Chiral two-photon Rabi model with a cross-Kerr term: sixth level of a sector

A doublet (σz = ±1, σ₊ = σ₋† = |↑⟩⟨↓|) couples to untruncated oscillators a and b. In units of a's quantum,
H = a†a + b†b + 1.5σz + 0.25a†a b†b + 0.1(a²σ₊ + a†²σ₋) + 0.1(b†²σ₊ + b²σ₋).
Enclose the sixth-lowest eigenvalue E among the states that H connects to |1,0,↓⟩ (one quantum in a, none in b).

Bounds are rounded outwards (lower ones down, upper ones up). Gaps and percentage errors come from the printed numbers.

a²σ₊ annihilates |1,0,↓⟩, and b†²σ₊ and a†²σ₋ alternately generate |1,0,↓⟩, |1,2,↑⟩, |3,2,↓⟩, |3,4,↑⟩, |5,4,↓⟩, …. In this chain d(n) = ⟨n|H|n⟩ and β(n) = ⟨n−1|H|n⟩², counting sites from 0.
|2j+1,2j,↓⟩: d(2j) = (2j+1) + 2j − 1.5 + 0.25(2j+1)(2j) = j² + 4.5j − 0.5, β(2j) = 0.01(2j+1)(2j).
|2j+1,2j+2,↑⟩: d(2j+1) = (2j+1) + (2j+2) + 1.5 + 0.25(2j+1)(2j+2) = j² + 5.5j + 5, β(2j+1) = 0.01(2j+2)(2j+1).
Thus d = −0.5, 5, 5, 11.5, 12.5, 20, 22, 30.5, … and β = 0, 0.02, 0.06, 0.12, 0.2, 0.3, 0.42, 0.56, ….

For any weight q > 0, a link can lower the energy by at most qψ(n)² + (β/q)ψ(n−1)², by a completed square. So H ≥ diag R, with R(n) = d(n) − q(n) − β(n+1)/q(n+1) and q(0) = 0. For the tail, q(2j) = 0.25(2j+1) and q(2j+1) = 1.25(2j+2) give, for n ≥ 1,
R(2j) = j² + 4.5j − 0.5 − 0.25(2j+1) − 0.008(2j+1) = j² + 3.984j − 0.758,
R(2j+1) = j² + 5.5j + 5 − 1.25(2j+2) − 0.04(2j+2) = j² + 2.92j + 2.42.
Beyond site 8, R(n) ≥ R(9) = 30.1 ≥ x = 19.841, so there the pivots of H − x, eliminated inwards by p(n) = d(n) − x − β(n+1)/p(n+1), are at least q(n). From q(9) = 12.5, rounding down:
p(8): 13.659 − 0.9/12.5 → 13.587
p(7): 10.659 − 0.72/13.587 → 10.606
p(6): 2.159 − 0.56/10.606 → 2.106
p(5): 0.159 − 0.42/2.106 → −0.041
p(4): −7.341 + 0.3/0.041 → −0.024
p(3): −8.341 + 0.2/0.024 → −0.008
p(2): −14.841 + 0.12/0.008 → 0.159
p(1): −14.841 − 0.06/0.159 → −15.219
p(0): −20.341 + 0.02/15.219 → −20.34
With five negative pivots, Sylvester's law of inertia allows at most five levels below x, so E ≥ 19.841.

Cutting the chain after site 8 can only raise each level (Ritz). At x = 19.843, rounding up:
p(8): 13.657 → 13.657
p(7): 10.657 − 0.72/13.657 → 10.605
p(6): 2.157 − 0.56/10.605 → 2.105
p(5): 0.157 − 0.42/2.105 → −0.042
p(4): −7.343 + 0.3/0.042 → −0.2
p(3): −8.343 + 0.2/0.2 → −7.343
p(2): −14.843 + 0.12/7.343 → −14.826
p(1): −14.843 + 0.06/14.826 → −14.838
p(0): −20.343 + 0.02/14.838 → −20.341
Six are negative, so E < 19.843.

Likewise, with more digits and enough sites to converge, for levels 1 to 7:
level | uncoupled | lower | upper
1 | −0.5 | −0.5037 | −0.5036
2 | 5 | 4.7477 | 4.7478
3 | 5 | 5.2373 | 5.2374
4 | 11.5 | 11.3410 | 11.3411
5 | 12.5 | 12.6373 | 12.6374
6 | 20 | 19.8415 | 19.8416
7 | 22 | 22.1324 | 22.1325
Levels 2 and 3 stay at least 0.489 apart.

Levels 5 to 7 have the mean spacing D ≈ 4.75. Each row is a separate certificate, whose pivots keep more digits than the worked ones.
last site kept | lower (pivots) | upper (chain cut there) | gap/D | time
5 | 19.80 | 20.04 | 0.051 | 4 ms
6 | 19.8412 | 19.8460 | 0.0010 | 4 ms
7 | 19.84141 | 19.84156 | 3.2e-5 | 4 ms
8 | 19.84153518 | 19.84153531 | 2.7e-8 | 5 ms
9 | 19.8415352401 | 19.8415352413 | 2.5e-10 | 4 ms

The uncertified eigenvector's largest weights are 90.8% on |5,6,↑⟩ and 8.6% on |7,6,↓⟩, with ⟨a†a⟩ ≈ 5.17, ⟨b†b⟩ ≈ 5.99 and ⟨σz⟩ ≈ 0.818. Second-order perturbation theory about site 5 gives 20 + 0.3/7.5 − 0.42/2 ≈ 19.830, which is too low by 0.24% of D.